Temple and Schur bounds for Mn₂Cu₂ as a butterfly

Sites 1, 2 are Mn²⁺ (s = 5/2); sites 3, 4 are Cu²⁺ (s = 1/2). H = Σ J Sᵢ·Sⱼ over 5 bonds (model values, cm⁻¹):
J = 12 on 2–3
J = 10 on 1–3, 2–4
J = 9 on 1–4
J = 4 on 1–2
Bound E(S), the lowest energy of total spin S, and find the ground state's spin.

Bounds are rounded outwards (lower ones down, upper ones up), and the squared elements w and the terms of Schur's sum are rounded up. Errors and differences come from the printed numbers.

With S(…) summing spins, H is H₀ = 4 S₁·S₂ + 10 S(1,2)·S(3,4) plus V = −S₁·S₄ + 2 S₂·S₃. If S(1,2) and S(3,4) have spins a and b, H₀ has Kambe's levels ε = −3 a(a+1) − 5 b(b+1) + 5 S(S+1) − 35. Piece by piece,
  −S₁·S₄ ≥ −(5/2)×(1/2) = −1.25
  2 S₂·S₃ ≥ −2×(1/2)×(5/2 + 1) = −3.5
So V ≥ −1.25 − 3.5 = −4.75.

By Weyl, a sector's nth level is at least its nth ε − 4.75; ρ is this bound for n = 2. Its first Kambe state has ⟨H⟩ = η ≥ E, where each bond of V adds J × projection factors × the dot product of the groups it joins. V's squared elements w to other states follow from 6j symbols, and only nonzero ones are listed. Temple gives E ≥ η − Σw/(ρ − η) if η < ρ. The Schur complement gives E ≥ L if L < ρ and Σ w/(ε − 4.75 − L) ≤ η − L.

S = 1, 4 multiplets: (a, b) = (2, 1) at ε = −53, (1, 1) at −41, (0, 1) at −35, (1, 0) at −31.
  η = −53 − 1×(1/2)×(1/2)×(−3) + 2×(1/2)×(1/2)×(−3) = −53.75, and ρ = −45.75.
  To (1, 1) at −41: w = (−1 − 2)²×2/3 = 6
  To (1, 0) at −31: w = (−1 + 2)²×4/3 < 1.334
  Temple: E ≥ −53.75 − 7.334/8 ≥ −54.667.
  Schur: L = −54.507 works, as 6/8.757 + 1.334/18.757 ≤ 0.6852 + 0.0712 = 0.7564 ≤ 0.757.

S = 2, 4 multiplets: (a, b) = (3, 1) at ε = −51, (2, 1) at −33, (2, 0) at −23, (1, 1) at −21.
  η = −51 − 1×(1/2)×(1/2)×(−4) + 2×(1/2)×(1/2)×(−4) = −52, and ρ = −37.75.
  To (2, 1) at −33: w = (−1 − 2)²×27/40 = 6.075
  To (2, 0) at −23: w = (−1 + 2)²×81/80 = 1.0125
  Temple: E ≥ −52 − 7.0875/14.25 ≥ −52.498.
  Schur: L = −52.455 works, as 6.075/14.705 + 1.0125/24.705 ≤ 0.4132 + 0.041 = 0.4542 ≤ 0.455.

S = 0, 2 multiplets: (a, b) = (1, 1) at ε = −51, (0, 0) at −35.
  η = −51 − 1×(1/2)×(1/2)×(−2) + 2×(1/2)×(1/2)×(−2) = −51.5, and ρ = −39.75.
  To (0, 0) at −35: w = (−1 + 2)²×35/16 = 2.1875
  Temple: E ≥ −51.5 − 2.1875/11.75 ≥ −51.687.
  Schur: L = −51.684 works, as 2.1875/11.934 ≤ 0.1833 ≤ 0.184.

Diagonalization certifies −54.2722 ≤ E(1) ≤ −54.2721. Errors from that upper end, relative to η − E ≈ −53.75 + 54.2721 = 0.5221, with Schur and Ritz keeping the lowest Kambe states exactly:
  Weyl: ≥ −57.75 (666%)
  Temple: ≥ −54.667 (76%)
  1 state: ≥ −54.507 (45%), ≤ −53.75 (100%)
  2 states: ≥ −54.293 (4.0%), ≤ −54.212 (12%)
  3 states: ≥ −54.2812 (1.7%), ≤ −54.237 (6.7%)
Second-order perturbation theory, −53.75 − 6/12 − 1.334/22 ≈ −54.311, is too low by 7.5% of η − E.

For other spins Weyl gives E(3) ≥ −49.75 from (4, 1), E(4) ≥ −39.75 from (5, 1), E(5) ≥ 10.25 from (5, 1), and no less for the rest. So S = 1 is lowest, by between −52.455 + 54.2721 = 1.8171 and −52 + 54.2722 = 2.2722 cm⁻¹.